Certifying the spin gap of a seven-site cluster with 12 bonds in the Hubbard model

The seven sites have one orbital each, and the 12 bonds are 1–2–…–7, 1–7, 2–5, 3–6, 3–7, 4–7 and 5–7. The Hamiltonian is H = −t Σ hᵢⱼ + Σ εᵢnᵢ + U Σ nᵢ↑nᵢ↓, where hᵢⱼ = Σσ (c†ᵢσ cⱼσ + h.c.) hops along a bond. Here t = 1 and U = 2, so energies are in units of t. The site energy εᵢ is 3 on sites 4 and 6, and 0 elsewhere.

For five electrons in this finite lattice model, E(S) is the lowest energy with total spin S. Which spin lies lowest, and by how much?

Bounds are rounded outwards (lower ones down, upper ones up). Gaps and percentages come from the rounded numbers.

The one-electron levels are −3.102, −0.455, 0 (twice), 2.364, 3 and 4.193, so five free electrons leave an open shell, with one in the two orbitals at 0.

S | multiplets | free electrons | E(S) ≤ (numerical eigenvector)
1/2 | 490 | −7.11 | −5.676
3/2 | 224 | −6.66 | −5.453
5/2 | 21 | −1.19 | −1.193

The trial states suggest Δ = E(3/2) − E(1/2) ≈ 0.223, but a positive lower bound on Δ needs a lower bound on E(3/2) above −5.676. We minimize ⟨H⟩ over moments for which ⟨A†B⟩ is a positive semidefinite matrix, and verify the dual solution in interval arithmetic. The sector enters as ⟨A†Z⟩ = 0 for Z = Σnᵢ − 5 and the total Sᶻ − S and S⁺, which annihilate a multiplet's top state. Operators that lead to an impossible sector are set to annihilate the state. Moments are averaged over the four permutations of the sites that preserve H. Rung 0 draws A and B from 1, cᵢσ, nᵢ, nᵢ↑nᵢ↓, cᵢ↑cᵢ↓ and the spins Sᵢ, and each later rung adds a family, all together with adjoints, spin-rotated images and i ↔ j.

rung | added | moments | seconds | E(1/2) ≥ | E(3/2) ≥ | Δ ≥ | Δ ≤
0 | – | 165 and 165 | 0.1 | −7.114 | −6.660 | −0.984 | 1.661
1 | nᵢ↓cᵢ↑ on the 7 sites | 233 and 233 | 0.1 | −6.096 | −5.497 | 0.179 | 0.643
2 | Sᶻᵢcⱼ↑ + S⁻ᵢcⱼ↓ on the 12 bonds | 607 and 607 | 0.6 | −5.752 | −5.469 | 0.207 | 0.299
3 | Sᶻᵢcₖ↑ + S⁻ᵢcₖ↓ on the 9 pairs i, k two bonds apart | 1071 and 1071 | 3.0 | −5.711 | −5.461 | 0.215 | 0.258
4 | c†ⱼ↓cᵢ↑cᵢ↓ on the 12 bonds | 1693 and 1693 | 5.3 | −5.706 | −5.458 | 0.218 | 0.253
5 | nᵢcⱼ↑ on the 12 bonds | 2434 and 2434 | 14 | −5.695 | −5.454 | 0.222 | 0.242
6 | c†c and cc on all 21 pairs (the D, Q and G conditions) | 2705 and 2705 | 26 | −5.681 | −5.454 | 0.222 | 0.228

Rung 1 is the first to prove Δ > 0, and the last bracket is 2.7% as wide as the expected gap. For the other spins, a certified diagonalization gives E(5/2) ≥ −1.194. So the ground state is a doublet, and these bounds put every other spin at least 0.222 higher. Here the sectors are small enough for verified Cholesky factorizations of H − E. With the numerical eigenvectors they give −5.6768 ≤ E(1/2) ≤ −5.6767 and −5.4531 ≤ E(3/2) ≤ −5.4530, so 0.2236 ≤ Δ ≤ 0.2238. The differences of each rung's two lower bounds, 0.599, 0.283, 0.250, 0.248, 0.241 and 0.227 from rung 1 on, are only estimates. At rung 4, a rotation-invariant mixture with only ⟨S²⟩ ≥ 15/4 has 764 moments and gives E(3/2) ≥ −5.505, a loss of 0.047. Keeping Sᶻ = 3/2 but dropping the condition on S⁺ gives −5.458, with no loss at these digits.

Some uncertified moments at rung 6, beside the symmetry-averaged trial states', are:

moment | S = 1/2, optimum | S = 1/2, trial | S = 3/2, optimum | S = 3/2, trial
⟨Sᶻ₁⟩ | 0.125 | 0.125 | 0.386 | 0.386
⟨Sᶻ₂⟩ | −0.084 | −0.084 | 0.341 | 0.341
⟨Sᶻ₃⟩ | 0.259 | 0.259 | 0.306 | 0.306
⟨Sᶻ₄⟩ | −0.001 | −0.001 | 0.012 | 0.012
⟨Sᶻ₇⟩ | −0.057 | −0.057 | 0.137 | 0.137
⟨h₁₂⟩ | 1.391 | 1.396 | 0.510 | 0.510
⟨h₁₇⟩ | 0.198 | 0.193 | 0.777 | 0.777
⟨h₂₃⟩ | 0.353 | 0.351 | 0.651 | 0.651
⟨h₃₄⟩ | 0.539 | 0.539 | 0.519 | 0.519
⟨h₃₇⟩ | 0.991 | 0.994 | 0.777 | 0.777
⟨h₄₇⟩ | 0.727 | 0.728 | 0.670 | 0.670
electrons per orbital at −3.102 | 1.965 | 1.966 | 1.973 | 1.973
electrons per orbital at −0.455 | 1.626 | 1.630 | 1.005 | 1.005
electrons per orbital at 0.000 | 0.683 | 0.681 | 0.997 | 0.997
electrons per orbital at 2.364 | 0.037 | 0.037 | 0.021 | 0.021
electrons per orbital at 3.000 | 0.001 | 0.001 | 0.0005 | 0.0005

For other values of U the first rungs give these lower bounds on Δ.

U | E(1/2) ≤ | E(3/2) ≤ | difference | rung 1 | rung 2 | rung 3 | rung 4 | rung 5
−8 | −19.857 | −13.395 | 6.462 | 6.318 | 6.373 | 6.417 | 6.431 | 6.459
−2 | −9.715 | −8.133 | 1.582 | 1.557 | 1.568 | 1.575 | 1.577 | 1.581
1 | −6.282 | −6.017 | 0.265 | 0.254 | 0.260 | 0.262 | 0.263 | 0.264
4 | −4.828 | −4.567 | 0.261 | 0.089 | 0.210 | 0.233 | 0.243 | 0.259
8 | −3.853 | −3.566 | 0.287 | −0.132 | 0.180 | 0.221 | 0.243 | 0.280
16 | −3.021 | −2.831 | 0.190 | −0.410 | 0.050 | 0.103 | 0.136 | 0.177